Ground-state phase diagram of the hard-core lattice gas on the strained honeycomb lattice

The infinite strained honeycomb lattice has sites (0,0), (0,2), repeated with periods (1,3) and (−1,3), with metric R² = 4x² + y². Each site has an occupation n = 0 or 1, and H = Σ V nᵢnⱼ − Σ μ nᵢ, counting each pair once, with couplings labelled by symmetry class. No two particles may form a pair of class 1 or 2.

class | R² | example | pairs per site
1 | 4 | (0,0) to (0,2) | 1/2
2 | 5 | (1,−1) to (0,0) | 1
4 | 16 | (0,0) to (2,0) | 1
4′ | 16 | (0,−4) to (0,0) | 1/2

Bound the ground-state energy per site, E₀, for all real V₄, V₄′ and μ.

With spatial averages θ = ⟨n⟩ and P = ⟨nᵢnⱼ⟩, the energy per site is E = −μθ + V₄P₄ + (1/2)V₄′P₄′. An inequality that holds in every state of a small cluster can be averaged over all the cluster's symmetry images. That makes it a linear constraint on these moments in any configuration, periodic or not. Below, a, b, c, … are the values on a cluster's sites, in order, and brackets give the classes of their pairs.

On the pair a (0,0), b (2,0) [in class 4], L₁ = ⟨b(1−a)⟩ = θ − P₄ ≥ 0.
On (0,−4), (0,0) [in class 4′], L₂ = ⟨a(1−b)⟩ = θ − P₄′ ≥ 0.
On the triangle a (1,−1), b (0,0), c (2,0) [ab, ac excluded; bc in class 4], the integer N = a+b+c has ⟨N⟩ = 3θ and ⟨N²⟩ = 3θ + 2P₄, so (N−1)(N−2) ≥ 0 gives L₃ = 1 − 3θ + P₄ ≥ 0.
On a (1,3), b (1,−1), c (0,0), d (0,2) [bc, cd, da excluded; ab in 4′], one of a = b, b ≠ c, c ≠ d, d ≠ a must fail. Their failure rates obey (2θ − 2P₄′) + 3(1 − 2θ) ≥ 1, or L₄ = 1 − 2θ − P₄′ ≥ 0.
On a (−1,−1), b (1,−1), c (0,0), d (0,2), e (1,3) [ac, bc, cd, de excluded; ad, bd in a further class 3, with R² = 13; ab in 4; be in 4′], L₅ = ⟨2b(1−d)(1−e) + abd + (1−a)(1−b)(1−c)(1−d)⟩ = 1 − 2θ + P₄ − 2P₄′ ≥ 0.
On a (1,−3), b (1,−1), c (0,0), d (2,0), e (1,3) [ab, bc, bd excluded; ac, ad, ce, de in 3; cd in 4; be in 4′], L₆ = ⟨cd(1−e) + e(1−b)(1−c)(1−d) + acd + (1−a)(1−b)(1−c)(1−d)⟩ = 1 − 3θ + 2P₄ − P₄′ ≥ 0.
On a (0,−4), b (−1,−3), c (1,−3), d (−1,−1), e (1,−1), f (−2,0), g (0,0), k (2,0), l (0,2), m (−1,3), o (1,3), add these lines, whose means follow the arrows:
  −(b + c + d + e + f + g + k + l) → −8θ
  fg + gk + mo → 3P₄
  −(ag + dm + eo) → −3P₄′
  bf + ck − (fm + ko) → 0, in class 3
Over 250 allowed states the least sum is −3, so L₇ = 3 − 8θ + 3P₄ − 3P₄′ ≥ 0.
On a (0,−4), b (2,−4), c (−1,−3), d (1,−3), e (3,−3), f (−1,−1), g (1,−1), k (3,−1), l (0,0), m (2,0), o (0,2), p (2,2), r (−1,3), s (1,3), t (3,3), u (−1,5), v (1,5), w (3,5), β (0,6), γ (2,6), add:
  −(c + e + u + w) − 3(f + g + k + l + m + o + p + r + s + t) − 4(d + v) → −42θ
  ab + cd + de + fg + gk + lm + op + rs + st + uv + vw + βγ → 12P₄
  2(fr + kt) − 3(al + bm + oβ + pγ) − 4gs → −12P₄′
  2(fo + kp + lr + mt) − (af + bk + cl + em + ou + pw + rβ + tγ) → 0, in class 3
  cr + et + fu + kw − (ao + bp + lβ + mγ) → 0, in a further class 8, with R² = 36
Over 10,853 allowed states the least sum is −16, so L₈ = 8 − 21θ + 6P₄ − 6P₄′ ≥ 0.

These, with the obvious P₄ ≥ 0 and P₄′ ≥ 0, enclose a polytope with 11 vertices. As E is linear, its least value at a vertex bounds E₀ from below.

vertex | k with Lₖ = 0 | θ | P₄ | P₄′ | E
I | 1, 3, 4 | 1/2 | 1/2 | 0 | (V₄ − μ)/2
II | 1, 2 | 0 | 0 | 0 | 0
III | 1, 2, 4, 5 | 1/3 | 1/3 | 1/3 | (2V₄ + V₄′ − 2μ)/6
IV | 3, 6 | 1/3 | 0 | 0 | −μ/3
V | 2, 5, 6 | 1/4 | 0 | 1/4 | (V₄′ − 2μ)/8
VI | 4, 5, 7 | 3/8 | 1/4 | 1/4 | (2V₄ + V₄′ − 3μ)/8
VII | 3, 6, 7 | 3/8 | 1/8 | 1/8 | (2V₄ + V₄′ − 6μ)/16
VIII | 5, 6, 7 | 1/3 | 1/9 | 2/9 | (V₄ + V₄′ − 3μ)/9
IX | 4, 7, 8 | 2/5 | 4/15 | 1/5 | (8V₄ + 3V₄′ − 12μ)/30
X | 3, 7, 8 | 2/5 | 1/5 | 2/15 | (3V₄ + V₄′ − 6μ)/15
XI | 3, 4, 8 | 4/9 | 1/3 | 1/9 | (6V₄ + V₄′ − 8μ)/18

Periodic structures realize these:
I: particles only where y ≡ 2 mod 3 (2-site cell).
II: the empty lattice.
III: particles only where y ≡ 0, 5 mod 9 (6-site cell).
IV: particles only where 3x − y ≡ 0, 1 mod 9 (6-site cell).
V: particles only at (0,0), (2,2), with periods (2,6), (−2,6) (8-site cell).
VI: particles only where 6x + y ≡ 0, 3, 11, 14, 15, 23 mod 24 (16-site cell).
VII: particles only where 3x − 7y ≡ 0, 6, 22, 28, 30, 46 mod 48 (16-site cell).
VIII: particles only at (1,−3), (3,−1), (0,0), (2,2), (4,2), (2,6), with periods (3,9), (−3,9) (18-site cell).
IX: particles only at (1,−7), (−1,−3), (1,−3), (3,−3), (0,0), (4,0), (2,2), (−1,3), (1,5), (3,5), (0,8), (2,8), with periods (6,0), (3,15) (30-site cell).
X: particles only where 9x − 2y ≡ 0, 2, 3, 5, 8, 17, 18, 27, 30, 32, 33, 35 mod 45 (30-site cell).

No structure was found for XI, so the bounds do not meet everywhere. At μ = 4, V₄ = 1, V₄′ = −2, for example, XI and X give −14/9 ≤ E₀ ≤ −23/15, a gap of 1.4% of the range of the realized vertices' energies, −23/15 to 0. A structure found away from the vertices narrows this gap. A realized vertex is a ground state wherever no adjacent vertex (in brackets) is lower, for example:
IV: 3V₄ ≥ μ (I), μ ≥ 0 (II), 3V₄′ + 2μ ≥ 0 (V), 6V₄ + 3V₄′ ≥ 2μ (VII).
V: 2μ ≥ V₄′ (II), 8V₄ + V₄′ ≥ 2μ (III), 3V₄′ + 2μ ≤ 0 (IV), 8V₄ ≥ V₄′ + 6μ (VIII).
VI: 2V₄ + V₄′ + μ ≥ 0 (III), 3μ ≥ 10V₄ + V₄′ (VIII), 2V₄ ≥ 3V₄′ + 3μ (IX).
VII: 2μ ≥ 6V₄ + 3V₄′ (IV), 7V₄′ + 6μ ≥ 2V₄ (VIII), 18V₄ + V₄′ ≥ 6μ (X).
VIII: V₄′ + 6μ ≥ 8V₄ (V), 10V₄ + V₄′ ≥ 3μ (VI), 2V₄ ≥ 7V₄′ + 6μ (VII).
IX: 3V₄′ + 3μ ≥ 2V₄ (VI), 2V₄ + V₄′ ≤ 0 (X), 3V₄ ≥ 2V₄′ + 2μ (XI).
X: 6μ ≥ 18V₄ + V₄′ (VII), 2V₄ + V₄′ ≥ 0 (IX), 12V₄ ≥ V₄′ + 4μ (XI).

The last table starts from the box in which each moment has its own range, and admits the Lₖ by cluster size. It counts the region's vertices and those that a structure realizes. The searches whose results were kept took 0.6 s.

inequalities | vertices | realized | relative volume
none | 8 | 1 | 60.5
up to 2 sites | 5 | 1 | 20.2
up to 3 sites | 5 | 3 | 1.40
up to 4 sites | 5 | 4 | 1.12
up to 5 sites | 6 | 5 | 1.01
up to 11 sites | 9 | 8 | 1.001
up to 20 sites | 11 | 10 | 1.000